The magnetization curve of the spin-1 Heisenberg AB₂ chain

Each cell n ∈ ℤ has spins aₙ, bₙ and cₙ of length 1 (ħ = 1), and

H = H₀ − h Sᶻ_total, with H₀ = Σₙ [aₙ·bₙ + aₙ·cₙ + bₙ·aₙ₊₁ + cₙ·aₙ₊₁].

Bound M, the ground state's Sᶻ per cell, for h ≥ 0.

Bounds on energies, M and h are rounded outwards (lower ones down, upper ones up). Widths come from the printed bounds.

Let e(h) be the ground-state energy per cell. At h = 2.5, the translates of

K = a₁·b₁ + a₁·c₁ + b₁·a₂ + c₁·a₂ − 1.25 aᶻ₁ − 1.25 aᶻ₂ − 2.5 bᶻ₁ − 2.5 cᶻ₁

add up to H. The lowest sectors of K begin at −7.538 for total Sᶻ = 0 (19 states), −7.5524 for 1 (16), −7.030 for 2 (10) and −5.720 for 3 (4). So e(2.5) ≥ −7.553.

Below, L ≤ e comes in the same way from clusters of up to seven spins, with optimized weights. These are separate certificates, which are not printed, and L(2.5) = −7.433 improves on the bound from K. A matrix-product state with ⟨H₀⟩ ≤ ε and magnetization m (both rounded safely) gives e ≤ U = ε − hm, rounded up. Reversing all spins shows that M ≥ 0 for h > 0. A ground state at h is a trial state at h′, so (h′ − h)M ≤ U(h) − L(h′), and the best h′ on each side gives the last column. A cluster certificate proves M = 3 for h > 6.001.

h | ε | m | U | L | proved M
0 | −4.8938 | 1 | −4.8938 | −4.993 | within ±1.02
0.5 | −4.8938 | 1 | −5.3938 | −5.449 | 0.80 to 1.02
1 | −4.8938 | 1 | −5.8938 | −5.932 | 0.90 to 1.03
1.5 | −4.8938 | 1 | −6.3938 | −6.424 | 0.944 to 1.040
2 | −4.8938 | 1 | −6.8938 | −6.923 | 0.96 to 1.08
2.5 | −4.8938 | 1 | −7.3938 | −7.433 | 0.97 to 1.26
3 | −4.2597 | 1.2236 | −7.9305 | −8.022 | 1.00 to 1.55
3.5 | −3.3972 | 1.4891 | −8.609 | −8.704 | 1.17 to 1.78
4 | −2.4102 | 1.7523 | −9.4194 | −9.496 | 1.43 to 2.04
4.5 | −1.3093 | 2.0117 | −10.3619 | −10.438 | 1.73 to 2.30
5 | −0.03 | 2.281 | −11.435 | −11.509 | 1.99 to 2.51
5.5 | 1.3853 | 2.5505 | −12.6424 | −12.688 | 2.26 to 2.72
6 | 4 | 2.99999 | −13.99994 | −14.00001 | 2.62 to 3
6.5 | 4 | 3 | −15.5 | −15.5 | 3

The trial energy −4.8938 − h exceeds L(0) by at most 0.0992 and L(2.5) by at most 0.0392, so 1 − 0.0992/h ≤ M ≤ 1 + 0.0392/(2.5 − h) in between. For 0.625 ≤ h ≤ 1.875, this keeps M within 0.84 to 1.07, where 1 is 1/3 of saturation. The trial state at h = 0 has, averaged over n, ⟨aᶻₙ⟩ = −0.750, ⟨bᶻₙ⟩ = 0.875, ⟨cᶻₙ⟩ = 0.875, ⟨aₙ·bₙ⟩ = −1.224, ⟨aₙ·cₙ⟩ = −1.224, ⟨bₙ·aₙ₊₁⟩ = −1.224 and ⟨cₙ·aₙ₊₁⟩ = −1.224.

At h = 1.5, the rows 0.5 and 2.5 give (−5.449 + 6.3938)/1 ≤ M ≤ (−6.3938 + 7.433)/1. That interval depends on the cluster (a run of sites in the order a₁, b₁, c₁, a₂, …) as follows.

best of up to three clusters of each length, by the sum of both L | L(0.5) | L(2.5) | M(1.5) | width, as a part of saturation | time
a₁…a₂ | −6.116 | −7.553 | 0.27 to 1.16 | 30% | 0.06 s
a₁…b₂ | −5.844 | −7.539 | 0.54 to 1.15 | 20% | 0.3 s
a₁…c₂ | −5.501 | −7.509 | 0.89 to 1.12 | 7.7% | 0.4 s
first table (up to 7 spins) | −5.449 | −7.433 | 0.944 to 1.040 | 3.2% | 0.4 s

The rounded table can't prove an exactly flat plateau, but it limits how wide one can be. A state of magnetization M has ⟨H₀⟩ ≥ L + hM for every row of the first table. To be a ground state it must lie at or below every trial energy, which is possible only between the fields listed here for chosen values of M.

M | ⟨H₀⟩ ≥ | lowest h | highest h
0 | −4.993 | 0 | (−4.8938 + 4.993)/1 ≤ 0.10
1 | −4.923 | 0 | (−4.2597 + 4.923)/(1.2236 − 1) ≤ 2.97
2 | −1.438 | (−1.438 + 2.4102)/(2 − 1.7523) ≥ 3.92 | (−0.03 + 1.438)/(2.281 − 2) ≤ 5.02